Free energy of the spin-½ anisotropic XY ferromagnet in a field on the hyperoctagon lattice at T = 5

The infinite hyperoctagon lattice has sites A, B, C and D in each cell (x,y,z). The bonds are A–B, A–C(1,0,0), A–D(0,0,−1), B–C, B–D, C–D(0,1,0) and their translates, where a bare letter means cell 0. Each site has Pauli matrices X, Y, Z, and H is the sum of −2 XᵢXⱼ − YᵢYⱼ over bonds and −2 Zᵢ over sites. Bound f = −T ln tr e^(−H/T) per site.

Bounds are rounded outwards (lower ones down, upper ones up). Gaps and their scale Δ come from the printed numbers, and Δ is rounded up.

Cover the lattice with copies of a tile of N sites. The product of their Gibbs states gives Nf ≤ −T ln tr e^(−H_tile/T) + ⟨cut bonds⟩ (Gibbs–Bogoliubov). For a lower bound, put bonds related by H's symmetries in one class, and divide each coupling in the tile by the share of its class that the tiles keep. H is then the mean of that tiling's symmetric images, and as f is concave in H, Nf is at least the scaled tile's free energy.

The tile 1 = A, 2 = B, 3 = C, 4 = D has these levels.
even number of ↓: the characteristic polynomial has the factor E⁴ − 106E² + 2313, and the levels are −8.676, −5.543, −3 (×2), 3 (×2), 5.543, 8.676
odd number of ↓: the characteristic polynomial has the factor E⁴ − 90E² + 185, and the levels are −9.375, −√17 (×2), −1.451, 1.451, √17 (×2), 9.375
With them unrounded, the trace is e^(1.88) + e^(1.74) + e^(1.11) + 2e^(0.82) + 2e^(3/5) + … ≈ 28.1466, and the cut bonds average zero, so f ≤ −4.1717. Scaling 1–2, 2–3, 2–4 by 2 makes the trace e^(3.00) + e^(2.68) + e^(1.44) + e^(1.24) + 2e^(6/5) + … ≈ 56.05, so f ≥ −5.0329.

These are the bounds from the most compact tiles found, with times that leave out that search.
N | bonds kept | f ≥ | f ≤ | time
4 | 3 of 6 | −5.0329 | −4.1717 | 0.02 s
8 | 7 of 12 | −4.8861 | −4.2240 | 0.04 s

Now order the sites by z, then y, then x, then letter. Give each a shield, a few earlier sites, and let h be its bonds to earlier sites plus its field. By strong subadditivity, f is at least the mean over sites of ⟨h⟩ − T[S(site and shield) − S(shield)]. Each term alone is at least −T ln λmax(R), where R is e^(−h/T) traced over the site.
A has the earlier neighbour D(0,0,−1), and R has eigenvalues 2.351, 2.395. Its shield then grows by C(0,−1,0), A(−1,0,0), C(1,−1,0).
B has the earlier neighbour A, and R has eigenvalues 2.351, 2.395. Its shield then grows by C(0,−1,0), A(−1,0,0), D(0,1,−1).
C has the earlier neighbours B, A(−1,0,0), and R has eigenvalues 2.162, 2.334, 2.868, 3.039. Its shield then grows by D(0,1,−1), D(−1,1,−1).
D has the earlier neighbours B, C(0,−1,0), and R has eigenvalues 2.162, 2.334, 2.868, 3.039. Its shield then grows by D(−1,0,0), D(−1,−1,0).
So −(5/4) ln(2.395 × 2.395 × 3.039 × 3.039) gives f ≥ −4.97. The Markov entropy decomposition instead minimizes that mean over density matrices that agree wherever their images under H's symmetries overlap, with shields grown to k sites. Its gap to the best tiling's f ≤ −4.2240 is given relative to Δ = 1.05, the most that the best lower bound lets f lie below −T ln 2.
k | unknown averages | f ≥ | gap/Δ | time
1 | 12 | −4.7043 | 46% | 0.2 s
2 | 32 | −4.5473 | 31% | 0.2 s
3 | 194 | −4.5154 | 28% | 0.4 s
4 | 892 | −4.5058 | 27% | 3 s

These are some uncertified averages in the density matrices that attain those bounds, with a dash where none of them holds the sites.
average | k = 1 | k = 2 | k = 4
⟨XX⟩ on A, B | 0.476 | 0.408 | 0.356
⟨YY⟩ on A, B | 0.151 | 0.154 | 0.161
⟨Z⟩ on A | 0.285 | 0.297 | 0.303
⟨XX⟩ on A, C(0,−1,0) | – | 0.356 | 0.089
⟨XX⟩ on D(0,0,−1), C(0,−1,0) | – | 0.761 | 0.115
⟨XX⟩ on B, C(0,−1,0) | 0.818 | 0.328 | 0.156

With translations as the only lattice symmetry, k = 3 gives −4.5298. For comparison, the high-temperature series −T ln 2 − (23/4)T⁻¹ + (515/24)T⁻³ is no bound. It is set beside the bounds on f here.
T | k = 3 ≥ | tiles ≤ | series
20 | −14.149 | −14.070 | −14.148
10 | −7.491 | −7.338 | −7.485
5 | −4.516 | −4.224 | −4.444
5/2 | −3.554 | −2.980 | −2.660
5/4 | −3.451 | −2.591 | 5.520